Binary alloy on the AlB₂-type lattice, with V₁, V₂, W, ε_A and ε_B

The infinite AlB₂-type lattice consists of the integer points (x, y, z) with z even and x − y divisible by 3 (type A), or z odd and x − y not divisible by 3 (type B), with metric R² = 2x² + 2xy + 2y² + z². Each site has an occupation n = 0 or 1, and H = Σ V nᵢnⱼ + Σ W nᵢnⱼnₖ, counting each pair once, with couplings labelled by symmetry class. A solute atom also costs ε_A on type A and ε_B on type B. A solute atom has n = 1, and a host atom n = 0. W acts on every image of the triangle (0,0,0), (1,0,1), (0,1,1) (4 per site).

class | R² | example | pairs per site
1 | 2 | (1,0,1) to (0,1,1), B–B | 1
2 | 3 | (0,0,0) to (1,0,1), A–B | 4

Bound the least energy per site E₀ at each concentration θ from 0 to 1, for (V₁, V₂, W, ε_A, ε_B) = (5, 1, 1, 3, 0), (5, 3, 1, 0, 3) and (−5, 2, −1, 1, 0).

With spatial averages θ = ⟨n⟩, P = ⟨nᵢnⱼ⟩ and T = ⟨nᵢnⱼnₖ⟩, the energy per site is E = V₁P₁ + 4V₂P₂ + 4WT + (1/3)ε_A θ_A + (2/3)ε_B θ_B. An inequality that holds in every state of a small cluster can be averaged over all the cluster's symmetry images. That makes it a linear constraint on these moments in any configuration, periodic or not. Below, a, b, c, … are the values on a cluster's sites, in order, and brackets give the classes of their pairs. Coexisting domains of two structures attain the chord between their points (θ, E). Kanamori's method proves a chord to be E₀ by writing E minus the chord as a sum of nonnegative terms. Overall θ = (θ_A + 2θ_B)/3.

For (5, 1, 1, 3, 0), E = θ_A + 5P₁ + 4P₂ + 4T. A search of periodic cells suggests these structures, with moments (θ_A, θ_B, P₁, P₂, T):
I: the pure host; (0, 0, 0, 0, 0); θ = 0, E = 0
II: solute atoms only where x − y ≡ 2 mod 3 (3-site cell, space group P-6m2); (0, 1/2, 0, 0, 0); θ = 1/3, E = 0
III: host atoms only where x − y ≡ 1 mod 3 (3-site cell, space group P-6m2); (1, 1/2, 0, 1/2, 0); θ = 2/3, E = 3
IV: the pure solute; (1, 1, 1, 1, 1); θ = 1, E = 14

Chord I–II is exact, as E = θ_A + 5P₁ + 4P₂ + 4T ≥ 0.
On the pair a (1,0,1), b (0,1,1) [types BB; in class 1], L₁ = ⟨(1−a)(1−b)⟩ = 1 − 2θ_B + P₁ ≥ 0.
On the triangle a (0,0,0), b (1,0,1), c (0,1,1) [types ABB; bc in class 1; ab, ac in 2], the integer N = a+b+c has ⟨N⟩ = θ_A + 2θ_B and ⟨N²⟩ = θ_A + 2θ_B + 2P₁ + 4P₂, so (N−1)(N−2) ≥ 0 gives L₂ = 1 − θ_A − 2θ_B + P₁ + 2P₂ ≥ 0.
Chord II–III is exact, as E − (9θ − 3) = L₁ + 2L₂ + 2P₁ + 4T ≥ 0.
On (0,0,0), (1,0,1) [types AB; in class 2], L₃ = ⟨(1−a)(1−b)⟩ = 1 − θ_A − θ_B + P₂ ≥ 0.
On (0,0,0), (1,0,1), (0,1,1) [types ABB; bc in 1; ab, ac in 2; abc in T], ⟨b(1−a)(1−c) + c(1−a)(1−b)⟩ = 2θ_B − 2P₁ − 2P₂ + 2T, so L₄ = θ_B − P₁ − P₂ + T ≥ 0.
Chord III–IV is exact, as E − (33θ − 19) = 9L₁ + 8L₃ + 4L₄ + 2(1 − θ_A) ≥ 0.

The formation energies E − 14θ are −14/3 (II) and −19/3 (III). A linear program at fixed θ also bounds E₀, starting from the range that the one-site moments leave each term alone (Fréchet's inequalities). At the θ of II and III these already give E₀ ≥ 0 and 3, which they attain. The L add nothing there.

For (5, 3, 1, 0, 3), E = 2θ_B + 5P₁ + 12P₂ + 4T. The candidates are:
I: θ = 0, E = 0
V: solute atoms on type A and host atoms on type B; (1, 0, 0, 0, 0); θ = 1/3, E = 0
VI: host atoms on type A and solute atoms on type B; (0, 1, 1, 0, 0); θ = 2/3, E = 7
IV: θ = 1, E = 23

Chord I–V is exact, as E = 2θ_B + 5P₁ + 12P₂ + 4T ≥ 0.
Chord V–VI is exact, as E − (21θ − 7) = 5L₂ + 2L₃ + 4T ≥ 0.
Chord VI–IV is exact, as E − (48θ − 25) = 9L₁ + 16L₃ + 4L₄ ≥ 0.
The formation energies E − 23θ are −23/3 (V) and −25/3 (VI).

For (−5, 2, −1, 1, 0), E = (1/3)θ_A − 5P₁ + 8P₂ − 4T. The candidates are:
I: θ = 0, E = 0
VI: θ = 2/3, E = −5
IV: θ = 1, E = −2/3

On (0,0,0), (1,0,1), (0,1,1) [types ABB; ab, ac in class 2; abc in T], ⟨ab(1−c) + ac(1−b)⟩ = 2P₂ − 2T, so L₅ = P₂ − T ≥ 0.
Chord I–VI is exact, as E + (15/2)θ = 5L₄ + 9L₅ + (17/6)θ_A + 4P₂ ≥ 0.
Chord VI–IV is exact, as E − (13θ − 41/3) = 4L₃ + 4L₅ + (14/3)(1 − θ_B) + 5(1 − P₁) ≥ 0.

The searches whose results were kept took 0.8 s.